A correlation in the Ising antiferromagnet on the maple-leaf lattice

The infinite maple-leaf lattice has sites A to F in each cell (x,y). The bonds are A–B, A–C, A–D, A–E(0,−1), A–F(0,−1), B–C, B–D(−1,0), B–E(−1,0), B–F(0,−1), C–D, C–E(−1,0), C–F, D–E, D–F, E–F and their translates, where a bare letter means cell 0. Each site has a spin + or −, and δᵢⱼ is 1 for equal spins and 0 otherwise. The Boltzmann weight has a factor (2/3)^δᵢⱼ for each bond. Up to a shift of the energy's zero, that is H = −ΣJσᵢσⱼ with βJ = −0.203. Bound ⟨δᵢⱼ⟩ on sites A and C, averaged over the lattice's symmetries, in any periodic Gibbs state.

Bounds are rounded outwards (lower ones down, upper ones up), and the gaps between them come from the printed numbers.

Averaging over lattice symmetries and reversing all spins keeps a state Gibbs. In a Gibbs state any finite set of free sites has Boltzmann probabilities given its boundary (the Dobrushin–Lanford–Ruelle equations), but the boundary's distribution is unknown. So any quantity's average lies between its least and greatest conditional mean, and terms that average to zero by symmetry may be added to it first. The tables give these conditional means, with one boundary state for each distinct row of means, and in each ⟨X⟩ is the wanted average.

Let site 0 = A be free, with the boundary 1 = B, 2 = C, 3 = D, 4 = E(0,−1), 5 = F(0,−1). Take X = δ₀₁, Y = (δ₀₂ + δ₁₂ + δ₄₅)/3, V = δ₀₂ and W = δ₄₅. By symmetry ⟨X⟩ = ⟨Y⟩ and ⟨V⟩ = ⟨W⟩.
boundary | odds +:− | X | Y | V | W | X − (16/25)(X − Y) + (4/27)(V − W) | X − (3/8)(X − Y) + (9/26)(V − W)
+++++ | 32:243 | 32/275 | 194/275 | 32/275 | 1 | 0.362 | 0.031
++++− | 8:27 | 8/35 | 43/105 | 8/35 | 0 | 0.378 | 0.376
+++−− | 2:3 | 2/5 | 4/5 | 2/5 | 1 | 0.567 | 0.342
++−++ | 8:27 | 8/35 | 26/35 | 8/35 | 1 | 0.443 | 0.154
++−+− | 2:3 | 2/5 | 7/15 | 2/5 | 0 | 0.502 | 293/520
++−−− | 3:2 | 3/5 | 13/15 | 3/5 | 1 | 0.711 | 0.562
+−+++ | 8:27 | 8/35 | 62/105 | 27/35 | 1 | 0.426 | 0.285
+−++− | 2:3 | 2/5 | 1/5 | 3/5 | 0 | 0.361 | 0.533
+−+−− | 3:2 | 3/5 | 7/15 | 2/5 | 1 | 0.426 | 0.342
+−−++ | 2:3 | 2/5 | 8/15 | 3/5 | 1 | 0.426 | 0.312
+−−+− | 3:2 | 3/5 | 2/15 | 2/5 | 0 | 1217/3375 | 293/520
+−−−− | 27:8 | 27/35 | 43/105 | 8/35 | 1 | 0.426 | 0.369
X − (16/25)(X − Y) + (4/27)(V − W) is least at +−−+−, so ⟨X⟩ ≥ 1217/3375. X − (3/8)(X − Y) + (9/26)(V − W) is greatest at ++−+− and +−−+−, so ⟨X⟩ ≤ 293/520.

Let sites 0 = F(0,−1) and 1 = A be free, with the boundary 2 = B, 3 = C(0,−1), 4 = D(0,−1), 5 = E(0,−1), 6 = C, 7 = D. Take X = (δ₀₄ + δ₁₆)/2, Y = (δ₀₅ + δ₁₂ + δ₂₆ + δ₄₅)/4 and V = (δ₂₆ + δ₄₅)/2. By symmetry ⟨X⟩ = ⟨Y⟩ and ⟨X⟩ = ⟨V⟩.
boundary | odds ++:+−:−+:−− | X | Y | V | X − (3/4)(X − Y) + (1/8)(X − V) | X − (7/8)(X − Y) + (8/19)(X − V)
++++++ | 256:1944:1944:6561 | 0.2055 | 0.6028 | 1 | 0.404 | 0.219
+++++− | 64:216:486:729 | 83/299 | 191/299 | 1 | 0.458 | 0.289
++++−+ | 64:216:486:729 | 245/598 | 0.3888 | 1/2 | 0.383 | 0.353
++++−− | 32:48:243:162 | 29/97 | 42/97 | 1/2 | 581/1552 | 0.332
+++−++ | 16:54:54:81 | 14/41 | 1/2 | 1/2 | 0.441 | 0.413
+++−+− | 8:12:27:18 | 11/26 | 29/52 | 1/2 | 0.514 | 0.508
+++−−+ | 8:12:27:18 | 5/13 | 4/13 | 0 | 0.375 | 0.479
+++−−− | 24:16:81:24 | 8/29 | 21/58 | 0 | 0.375 | 0.467
++−++− | 16:54:54:81 | 1/2 | 69/164 | 1/2 | 0.441 | 0.431
++−+−+ | 16:54:54:81 | 27/41 | 7/41 | 0 | 0.375 | 793/1558
++−+−− | 8:12:27:18 | 15/26 | 11/52 | 0 | 0.375 | 0.500
++−−++ | 8:27:12:18 | 5/13 | 9/13 | 1 | 0.538 | 0.395
++−−+− | 2:3:3:2 | 1/2 | 3/4 | 1 | 0.625 | 0.508
++−−−+ | 2:3:3:2 | 1/2 | 1/2 | 1/2 | 0.500 | 0.500
+−+++− | 16:54:54:81 | 14/41 | 55/82 | 1 | 0.506 | 0.352
+−++−− | 8:12:27:18 | 5/13 | 6/13 | 1/2 | 0.428 | 0.403
+−+−++ | 8:27:12:18 | 11/26 | 23/52 | 1/2 | 0.428 | 0.408
+−+−−+ | 2:3:3:2 | 1/2 | 1/4 | 0 | 0.375 | 0.492
+−−−++ | 24:81:16:24 | 8/29 | 37/58 | 1 | 0.457 | 0.288
X − (3/4)(X − Y) + (1/8)(X − V) is least at ++++−−, so ⟨X⟩ ≥ 581/1552. X − (7/8)(X − Y) + (8/19)(X − V) is greatest at ++−+−+, so ⟨X⟩ ≤ 793/1558.

Let sites 0 = A, 1 = B and 2 = C be free, with the boundary 3 = D, 4 = E(0,−1), 5 = F(0,−1), 6 = D(−1,0), 7 = E(−1,0), 8 = F. Take X = (δ₀₁ + δ₀₂ + δ₁₂)/3, Y = (δ₃₈ + δ₄₅ + δ₆₇)/3, V = (δ₀₃ + δ₁₅ + δ₂₇)/3 and W = (δ₀₄ + δ₁₆ + δ₂₈)/3. By symmetry ⟨X⟩ = ⟨Y⟩ and ⟨V⟩ = ⟨W⟩.
boundary | X | Y | V | W | X + (2/9)(X − Y) + (5/6)(V − W) | X + (3/19)(X − Y) + (22/43)(V − W)
++++++ | 0.522 | 1 | 0.301 | 0.301 | 0.416 | 0.447
+++++− | 0.4751 | 2/3 | 0.3470 | 0.3525 | 0.428 | 0.442
++++−+ | 29/65 | 2/3 | 407/975 | 127/325 | 0.419 | 0.425
++++−− | 27/65 | 1/3 | 0.333 | 0.333 | 0.434 | 0.428
+++−+− | 29/65 | 1/3 | 127/325 | 433/975 | 0.427 | 0.437
+++−−+ | 27/65 | 1 | 0.4864 | 0.3326 | 0.414 | 0.402
+++−−− | 187/465 | 2/3 | 187/465 | 148/465 | 1153/2790 | 0.403
++−++− | 41/95 | 1/3 | 136/285 | 136/285 | 0.453 | 807/1805
++−+−+ | 27/65 | 1/3 | 89/195 | 31/65 | 0.417 | 0.418
++−+−− | 27/65 | 0 | 76/195 | 89/195 | 0.452 | 0.447
+−+−+− | 41/95 | 0 | 41/95 | 54/95 | 0.4135 | 0.430
+−+−−+ | 27/65 | 2/3 | 106/195 | 89/195 | 0.432 | 0.420
X + (2/9)(X − Y) + (5/6)(V − W) is least at +++−−−, so ⟨X⟩ ≥ 1153/2790. X + (3/19)(X − Y) + (22/43)(V − W) is greatest at ++−++−, so ⟨X⟩ ≤ 807/1805.

Using every such identity gives a linear program for the boundary states' probabilities. Each row below adds one set of free sites, which replaces any that it contains. Gaps are relative to |⟨δᵢⱼ⟩ − 1/2|, the distance from random states, which is 0.0702 at the last row's midpoint.
region added | unknowns | ⟨δᵢⱼ⟩ ≥ | ⟨δᵢⱼ⟩ ≤ | gap | time
each single site | 16 | 0.383 | 0.512 | 184% | <0.01 s
A, B | 32 | 0.413 | 0.448 | 50% | 0.01 s
F(0,−1), A | 52 | 0.413 | 0.448 | 50% | 0.02 s
A, D | 116 | 0.413 | 0.448 | 50% | 0.05 s
A, B, C | 96 | 0.413 | 0.448 | 50% | 0.04 s
E(−1,0), A, B | 140 | 0.4251 | 0.4347 | 14% | 0.07 s
A, B, C, D | 64 | 0.4255 | 0.4343 | 13% | 0.02 s
D(−1,0), E(−1,0), A, B, C | 128 | 0.4268 | 0.4327 | 8.4% | 0.05 s
D(−1,0), E(−1,0), F(−1,0), A, B, C | 72 | 0.4273 | 0.4325 | 7.4% | 0.03 s
A, B, C, D, E, F, A(0,1) | 256 | 0.4287 | 0.4310 | 3.3% | 0.4 s

In row 9, the range is [0.3845, 0.4806] from one region and its own symmetries alone, the same with identities between single sites and [0.4273, 0.4325] with those between pairs. The largest shifts, in total variation, that each neighbour alone can cause in a site's distribution sum to as much as 5×1/5 = 1.00, so Dobrushin's criterion does not apply. With the weight (2/3)^(δᵢⱼ) changed to w^(δᵢⱼ), row 9 gives [0.3625, 0.3997] at w = 1/3, [0.3946, 0.4123] at w = 1/2, [0.4542, 0.4556] at w = 4/5 and [0.4704, 0.4709] at w = 7/8.